Boundary terms in a cluster bound for the Hubbard model of poly(azomethine p-phenylene)

An infinite chain of C7H5N units is modelled by one π orbital on each of the sites A, C, D, E, F, G, L (carbon); B (imine nitrogen). Each cell's bonds, with the far end's cell offset in brackets, are of six types:
  α: A–B, with t = 2.6
  β: C–D, C–L, with t = 2.4
  γ: D–E, G–L, with t = 2.4
  δ: E–F, F–G, with t = 2.4
  ζ: B–C, with t = 2.2
  θ: F–A(1), with t = 2.2
Coordination numbers are 2 for A, B, D, E, G and L, and 3 for C and F.

  H = −Σ_bonds t T_ij + Σ_sites [(U/2) q_i² + ε q_i],

with T_ij = Σ_σ (c†_iσ c_jσ + h.c.) and q_i = n_i − 1. Here U = 8; ε = 0 on A, C, D, E, F, G and L; ε = −1.2 on B. Energies are in eV. There is n = 1 electron per site, and e is the ground-state energy per site.

Take the clusters I = A0 B0 C0 D0 E0 F0 and II = D0 E0 F0 G0 A1 B1, with sites numbered 1 to 6 in that order. Sites are named by position, so B1 is site B of cell 1. Which equalities between the means of equivalent operators raise their lower bound on e most, once the weights of H's own terms are optimized?

Bounds are rounded outwards (lower ones down, upper ones up). Gaps and percentages come from the printed numbers.

Averaging a ground state over the lattice's symmetries keeps its energy and gives equivalent terms equal means. The equivalent sites are D ~ L and E ~ G. So if a cluster operator h has the same total coefficient, for each type of term, as one cell of H − μ Σ q_i, then 8e = ⟨h⟩, which is at least the lowest level λ of h over all sectors of particle number and Sᶻ. Each bound has its own best μ, and a cluster's means refer to a mixture of the lowest states of h with the right density. Cluster I has the bonds α 12, β 34, γ 45, δ 56, ζ 23. Cluster II has the bonds α 56, γ 12, δ 23 34, θ 35. Equal weights on all their symmetric copies give
  h on I = −1.3 T_12 − 4.8 T_34 − 2.4 T_45 − 1.6 T_56 − 2.2 T_23 + 2(q_1² + q_2² + q_6²) + 4(q_3² + q_4²) + (8/3) q_5² − 0.6 q_2 − μ[0.5(q_1 + q_2 + q_6) + (q_3 + q_4) + (2/3) q_5],
  h on II = −1.3 T_56 − 2.4 T_12 − 1.6(T_23 + T_34) − 2.2 T_35 + 2(q_3² + q_5² + q_6²) + 4 q_1² + (8/3)(q_2² + q_4²) − 0.6 q_6 − μ[0.5(q_3 + q_5 + q_6) + q_1 + (2/3)(q_2 + q_4)],
and, adding the two λ, e ≥ −2.2363 at μ ≈ 0.27. The largest sector has 400 states. Some of the means that should agree are (uncertified)
  q_1² in I 0.207, q_5² in II 0.313;
  q_2² in I 0.258, q_6² in II 0.175;
  q_4² in I 0.340, q_1² in II 0.217;
  q_5² in I 0.261, q_2² in II 0.250, q_4² in II 0.168;
  q_6² in I 0.218, q_3² in II 0.338;
  T_12 in I 1.499, T_56 in II 1.211;
  T_45 in I 0.672, T_12 in II 1.579;
  T_56 in I 1.530, T_23 in II 0.552, T_34 in II 1.157;
  q_1 in I −0.042, q_5 in II −0.027.
The optimized weights, at μ = −0.08, round to
  h on I = −1.63 T_12 − 4.8 T_34 − 4.34 T_45 − 0.81 T_56 − 2.2 T_23 + q_1² + 3.82 q_2² + 4 q_3² + 8.25 q_4² + 4.49 q_5² − 0.44 q_6² − 0.91 q_2 − 0.05 q_1 + 0.08 q_3 + 0.16 q_4 + 0.11 q_5.
  h on II = −0.97 T_56 − 0.46 T_12 − 2.24 T_23 − 1.75 T_34 − 2.2 T_35 + 3 q_5² + 0.18 q_6² − 0.25 q_1² + 2.46 q_2² + 1.05 q_4² + 4.44 q_3² − 0.21 q_6 + 0.13 q_5 + 0.06 q_2 − 0.01 q_4 + 0.08 q_3.
With 0, 1, 2, … electrons the lowest levels are about 21.73, 8.73, −0.31, −5.80, −9.23, −10.400, −10.399, −10.405, −9.43, −6.32, −1.78, 7.26, 20.51 on I; 10.83, 3.71, −1.20, −3.33, −4.38, −5.191, −5.197, −5.201, −4.70, −3.66, −1.42, 3.65, 10.93 on II. The proved minima give e ≥ [−10.4050 − 5.2013]/8 ≥ −1.9508. A separate certificate, not shown, has less rounded coefficients, and its own minima over all particle numbers give −1.9495.

Upper bounds come from trial states. Uncorrelated sites, filled at random so as to minimize just the on-site terms, have energy 0. A Hartree–Fock state (local spins up to 0.34, hardly any net spin) gives e ≤ −1.4395. Matrix-product states of bond dimension 16, 40 and 100 give e ≤ −1.6965, −1.7276 and −1.7295. A gap is the distance from a lower bound to −1.7295, relative to the energy 1.7295 gained over the uncorrelated sites.

If operators O₁ and O₂ are equivalent in the lattice, a multiple of O₁ − O₂ may be added to h, and the best one forces ⟨O₁⟩ = ⟨O₂⟩. We write S_i for the spin at i, X_ij = Σ_σ (c†_iσ c_jσ + h.c.)(n_i,−σ − ½), Y_ij = Σ_σ (c†_iσ c_jσ + h.c.)(n_i,−σ − n_j,−σ)², S_ij = ½ c†_i σ c_j + h.c. (σ being the Pauli matrices) and R_kij = c†_k↑ c†_k↓ (c_i↓ c_j↑ + c_j↓ c_i↑) + h.c. For the five types of operator whose means disagree most, among simple ones on up to three orbitals, imposing just the most violated relation gives
  T_26 in II − T_46 in II, with mean 0.293: e ≥ −1.9477;
  Y_26 in II − Y_46 in II, with mean 0.215: e ≥ −1.9479;
  q_6 T_45 in II − q_6 T_25 in II, with mean 0.096: e ≥ −1.9482;
  R_625 in II − R_645 in II, with mean 0.093: e ≥ −1.9482;
  q_3² T_26 in II − q_3² T_46 in II, with mean 0.092: e ≥ −1.9480.
Each step below makes such trials and keeps the best, reoptimizing all coefficients. An arrow is a translation, and ~ another symmetry.
step | O₁ | O₂ | their sites | ⟨O₁⟩, ⟨O₂⟩ before | both after | lower bound | its rise as a share of the starting gap
1 | T_26 in II | T_46 in II | E0 B1 ~ G0 B1 | −0.406, −0.699 | −0.538 | −1.9477 | 0.8%
2 | S_3·S_4 in II | S_5·S_6 in I | F0 G0 ~ E0 F0 | −0.237, −0.316 | −0.269 | −1.9415 | 2.8%
3 | S_2·S_3 in II | S_3·S_4 in II | E0 F0 ~ F0 G0 | −0.230, −0.269 | −0.250 | −1.9399 | 0.7%
4 | S_1·S_2 in I | S_5·S_6 in II | A0 B0 → A1 B1 | −0.426, −0.447 | −0.437 | −1.9393 | 0.3%
5 | Y_56 in I | Y_34 in II | E0 F0 ~ F0 G0 | 0.838, 0.814 | 0.825 | −1.9389 | 0.2%
6 | X_64 in I | X_31 in II | F0 D0 → F0 D0 | 0.017, 0.001 | 0.004 | −1.9386 | 0.1%
7 | S_1·S_3 in II | S_4·S_6 in I | D0 F0 → D0 F0 | 0.079, 0.063 | 0.069 | −1.9372 | 0.6%
8 | S_4·S_5 in II | S_2·S_5 in II | G0 A1 ~ E0 A1 | 0.075, 0.053 | 0.062 | −1.9367 | 0.2%
9 | S_4·S_25 in II | S_2·S_45 in II | G0 E0 A1 ~ E0 G0 A1 | 0.023, 0.003 | 0.013 | −1.9363 | 0.2%
10 | T_45 in II | T_25 in II | G0 A1 ~ E0 A1 | 0.059, 0.023 | 0.040 | −1.9362 | 0.05%
11 | S_2·S_13 in II | S_5·S_46 in I | E0 D0 F0 → E0 D0 F0 | −0.322, −0.335 | −0.331 | −1.9360 | 0.1%
12 | Y_56 in I | Y_23 in II | E0 F0 → E0 F0 | 0.819, 0.807 | 0.815 | −1.9358 | 0.1%
13 | S_3·S_25 in II | S_3·S_45 in II | F0 E0 A1 ~ F0 G0 A1 | −0.218, −0.229 | −0.223 | −1.9356 | 0.1%
14 | X_45 in II | X_25 in II | G0 A1 ~ E0 A1 | 0.039, 0.027 | 0.030 | −1.9355 | 0.05%
15 | X_21 in I | X_65 in II | B0 A0 → B1 A1 | 0.090, 0.080 | 0.085 | −1.9354 | 0.05%

At step 7 the largest mismatch, 0.031 between S_6·S_45 in II and S_6·S_25 in II, would have gained 0.0002, against 0.0014 for the one kept.

Optimizing the weights of H's terms imposes 16 relations and gives −1.9495. Whole families, with P_ij = c†_i↑ c†_i↓ c_j↓ c_j↑ + h.c., add to that:
family | more relations | lower bound | share of that gap closed
+ S_i·S_j | 7 | −1.9395 | 4.5%
+ q_k² S_i·S_j | 15 | −1.9445 | 2.3%
+ P_ij | 7 | −1.9454 | 1.9%
+ q_i q_j | 7 | −1.9456 | 1.8%
+ Y_ij | 7 | −1.9467 | 1.3%
+ S_k·S_ij | 15 | −1.9471 | 1.1%
+ q_k² T_ij | 15 | −1.9473 | 1.0%
+ T_ij | 3 | −1.9476 | 0.9%
+ R_kij | 15 | −1.9477 | 0.8%
+ q_k T_ij | 15 | −1.9478 | 0.8%
+ X_ij | 15 | −1.9480 | 0.7%
+ q_i² q_j² | 7 | −1.9490 | 0.2%
+ q_k S_i·S_j | 15 | −1.9493 | 0.1%
+ q_i q_j² | 15 | −1.9494 | 0.05%
+ the families on up to two orbitals together | 68 | −1.9346 | 6.8%
The first eight families' largest mismatches at the optimized weights are S_3·S_4 in II −0.239 against S_5·S_6 in I −0.314; q_6² S_2·S_5 in II −0.004 against q_6² S_4·S_5 in II −0.027; P_46 in II 0.039 against P_26 in II 0.012; q_2 q_6 in II −0.012 against q_4 q_6 in II −0.041; Y_26 in II −0.232 against Y_46 in II −0.447; S_6·S_45 in II 0.274 against S_6·S_25 in II 0.183; q_3² T_26 in II −0.142 against q_3² T_46 in II −0.234; T_26 in II −0.406 against T_46 in II −0.699.
The family q_k q_i q_j, with four relations, gains next to nothing alone and has no row. The last row took 7 s from a warm start, and the 15 chosen relations reach 95% of its gain over their starting point.

The gap 0.2051 of the best bound splits among the terms of H by the difference of their uncertified means:
term | coefficient per site | mean in the bound | in the best trial state | part of the gap
q_i² on A | 0.5 | 0.2692 | 0.2493 | −0.010
q_i² on B | 0.5 | 0.2663 | 0.2525 | −0.007
q_i² on D and L | 1 | 0.2950 | 0.2680 | −0.027
q_i² on F | 0.5 | 0.3070 | 0.2968 | −0.005
T_ij on β bonds | −0.6 | 1.2703 | 1.0745 | 0.117
T_ij on γ bonds | −0.6 | 1.1958 | 1.1622 | 0.020
T_ij on δ bonds | −0.6 | 1.0825 | 1.0745 | 0.005
T_ij on ζ bonds | −0.275 | 0.7852 | 0.6269 | 0.044
T_ij on θ bonds | −0.275 | 0.8842 | 0.6276 | 0.071
Four smaller terms, not listed, make up −0.003.

Result: −1.9346 ≤ e ≤ −1.7295 eV, a gap of 12%. The lower bound comes from adding the families on up to two orbitals together, by a separate certificate that is not shown. The best mean-field energy found, −1.4395, is too high by 0.2900 to 0.4951.